Weighted clusters for the spin-1/2 ring-exchange model on the line graph of the NbO net, J = (0.6, 1), K = 0.5

Spins 1/2 sit on the infinite line graph of the NbO net (a site on each of its bonds, with two sites joined if those bonds meet). Its 3D cell has six sites (A1 to A6), and A4(−1,−1,−1) is A4 shifted by (−1,−1,−1) cells. Each cell's 18 bonds form two symmetry classes:
class 1, J₁ = 0.6: A1–A2, A1–A3, A1–A4, A1–A5, A2–A4(−1,−1,−1), A2–A5(0,−1,0), A2–A6(−1,−1,0), A3–A4(−1,0,0), A3–A5(0,0,1), A3–A6(−1,−1,0), A4–A6, A5–A6 (making a connected net)
class 2, J₂ = 1: A1–A6, A1–A6(−1,−1,0), A2–A3, A2–A3(0,−1,−1), A4–A5, A4–A5(1,0,1) (making chains)
H = Σ J Sᵢ·Sⱼ + K Σ R counts each bond once, with K = 0.5 and ħ = 1. Each cell has a term R on the rings A1–A2–A3–A6(−1,−1,0), A1–A3–A2–A6(−1,−1,0), A1–A4–A5–A6, A1–A5–A4–A6, A2–A3(0,−1,−1)–A4(−1,−1,−1)–A5(0,−1,0) and A2–A3(0,−1,−1)–A5(0,−1,0)–A4(−1,−1,−1). It is the cyclic permutation of the four spins plus its inverse. Bound the ground-state energy per site, e.

Bounds are rounded outwards (lower ones down, upper ones up). Gaps and percentages come from the printed numbers.

Let c₁, c₂ be the means of ⟨S·S⟩ over each class and r that of ⟨R⟩ over the rings. Then e = 1.2 c₁ + c₂ + 0.5 r. One bond has S·S = −3/4, 1/4 at total spin 0, 1, with levels −0.45, 0.15 in class 1; −0.75, 0.25 in class 2. R lies between −2 and 2. Term by term, e ≥ −2 × 0.45 − 0.75 − 1 = −2.6500.

Any state bounds e from above. These repeat a unit along the given cell vectors, perhaps with commuting or disjoint gates on top, so that interval arithmetic can evaluate them on the infinite lattice.
optimized unit | repeated by | e ≤
twelve unentangled spins | (1,1,0) (1,0,1) (0,1,1) | −0.295 + 10⁻⁶
one 12-site cluster | (1,1,2) (1,0,0) (0,1,0) | −0.5622
one 16-site and one 8-site cluster joined by five 4-site gates | (1,1,2) (1,−1,0) (0,1,−1) | −0.6333

For Anderson's cluster bound, spread one cell's total couplings, 7.2 for c₁, 6 for c₂ and 3 for r, over the matching terms in a cluster, to make an operator W. Averaged over its symmetry copies, ⟨W⟩ = 6e in the ground state, so e ≥ λ/6 for its lowest eigenvalue λ. The weights can be tuned, and other terms added with weights that cancel over equivalent places, since neither changes that average. These are six of 46 clusters tried with tuned weights, each the best trade-off of bound and simplicity in its size range, except IV, picked as a weaker contrast:
I, a triangle with three of its ten neighbours: A1, A5, A6, A4, A2(0,1,0), A3(0,0,−1)
II, A1 with its six neighbours: A1, A6, A6(−1,−1,0), A2, A3, A4, A5
III, a class-2 bond with its eight neighbours: A1, A6, A4, A5, A1(1,1,0), A6(−1,−1,0), A2, A3, A2(1,1,0), A3(1,1,0)
IV, a tetrahedron with eight of its twelve neighbours: A1, A4, A5, A6, A2, A3, A2(0,1,0), A3(1,0,0), A3(0,0,−1), A2(1,1,0), A3(1,1,0), A2(1,1,1)
V, a triangle with its ten neighbours: A1, A5, A6, A4, A4(−1,0,−1), A2(0,1,0), A3(0,0,−1), A1(1,1,0), A6(−1,−1,0), A2, A3, A2(1,1,0), A3(1,1,0)
VI, a tetrahedron with its twelve neighbours: A1, A4, A5, A6, A1(1,1,0), A4(−1,0,−1), A5(1,0,1), A6(−1,−1,0), A2, A3, A2(0,1,0), A3(1,0,0), A3(0,0,−1), A2(1,1,0), A3(1,1,0), A2(1,1,1)

The table has certified lower bounds on e, with the number of free weights in brackets. The gap is from a row's best bound to the best trial state's energy, relative to 0.7583, that state's depth below the infinite-temperature energy 0.125.
cluster | sites | bonds by class | equal weights | tuned weights | added pair terms | added four-site terms | gap | seconds
I | 6 | 6+3 | −0.9834 | −0.7964 (4) | none free | −0.7853 (6) | 20% | <0.1
II | 7 | 8+4 | −0.7813 | −0.7521 (2) | none free | none free | 16% | <0.1
III | 10 | 12+6 | −0.7903 | −0.7268 (6) | −0.7258 (7) | −0.7230 (25) | 12% | 0.7
IV | 12 | 12+6 | −1.1167 | −0.7840 (2) | none free | −0.7789 (4) | 19% | 0.8
V | 13 | 16+8 | −0.7627 | −0.7151 (12) | −0.7089 (20) | not run | 10% | 2
VI | 16 | 20+10 | −0.7522 | −0.7026 (5) | −0.7022 (6) | not run | 9.1% | 10
On VI, tuned weights close 42% of the gap from −0.7522 and added pair terms 0.34%. The 10 sites of III beat the 12 of IV by 0.0559.

Number the sites of VI from 1 to 16. Each row's terms share its weight evenly.
for | terms | equal weight | mean in a ground state of that W | tuned weight
c₁ | 1–2, 1–3, 2–4, 3–4 | 1.44 | −0.031 | 2.99
c₁ | 1–9, 1–10, 2–12, 2–16, 3–11, 3–13, 4–14, 4–15 | 2.88 | −0.228 | 2.92
c₁ | 5–14, 5–15, 6–11, 6–13, 7–12, 7–16, 8–9, 8–10 | 2.88 | −0.245 | 1.29
c₂ | 1–4, 2–3 | 1.2 | −0.255 | 2.1
c₂ | 1–8, 2–7, 3–6, 4–5 | 2.4 | 0.197 | 2.51
c₂ | 9–10, 11–13, 12–16, 14–15 | 2.4 | −0.250 | 1.39
r | 1–2–3–4, 1–3–2–4 | 0.6 | −0.720 | 1.31
r | 1–9–10–8, 1–10–9–8, 5–14–15–4, 5–15–14–4, 11–13–3–6, 11–13–6–3, 16–12–2–7, 16–12–7–2 | 2.4 | −0.935 | 1.69
Equal weights let c₂ be −0.255 on 1–4 but 0.197 on the equivalent 1–8. Tuning gives these two terms the weights 1.1 and 0.63, and both means become −0.216 in a mixture of the tuned W's lowest states. For total Sᶻ = 0, 1, 2, 3, 4, W's lowest levels are −4.2165, −4.2155, −4.2111, −4.1979, −4.0394, and no other sector goes below the least of them. With these rounded weights, interval Cholesky factorization proves W ≥ −4.2166, so e ≥ −0.7028. The table's −0.7026 comes from a separate certificate, with the weights tuned to seven decimals.

That optimum still tells apart operators that the lattice makes equivalent. Added terms equalize the set below.
added terms | mean beforehand | weight
S·S on 1–6, 1–7, 2–5, 2–8, 3–5, 3–8, 4–6, 4–7 | 0.007 | 0.249
S·S on 1–14, 1–15, 2–11, 2–13, 3–12, 3–16, 4–9, 4–10 | −0.016 | −0.249
The eight earlier weights are now 2.816, 2.97, 1.414, 1.892, 2.658, 1.45, 1.288, 1.712. With this rounding, W ≥ −4.2132, so e ≥ −0.7022, a gain of 0.0006.

So −0.7022 ≤ e ≤ −0.6333, which is 0.3383 to 0.4072 below the unentangled state's −0.295. Diagonalizing 18 sites with periods (1,1,2) (1,0,0) (0,1,−1) gives an uncertified −0.6562.
uncertified mean | optimum of cluster VI | best trial state | difference × coefficient in e
c₁ | −0.0495 | −0.0006 | 0.0587
c₂ | −0.2307 | −0.3549 | −0.1242
r | −0.8242 | −0.5554 | 0.1344
The last column adds up to 0.0689, which is cluster VI's gap.

Retuning cluster V, without added terms, at other values of K gives these bounds, beside its uncertified means:
K | e ≥ | c₁ | c₂ | r
−0.1 | −0.5370 | −0.02 | −0.48 | 0.32
0.1 | −0.4940 | −0.02 | −0.47 | 0.11
0.3 | −0.5472 | −0.11 | −0.18 | −0.76
0.7 | −0.8903 | −0.08 | −0.18 | −0.88
0.9 | −1.0671 | −0.08 | −0.18 | −0.89
1.3 | −1.4224 | −0.08 | −0.17 | −0.89
Used as a trial state at another K, the original ground state has energy e + (r)(K − 0.5), which can't be below that row's bound. Since e ≤ −0.6333, K = 1.3 gives r ≥ (−1.4224 + 0.6333)/0.8 ≥ −0.987 and K = 0.3 gives r ≤ (−0.5472 + 0.6333)/(−0.2) ≤ −0.430.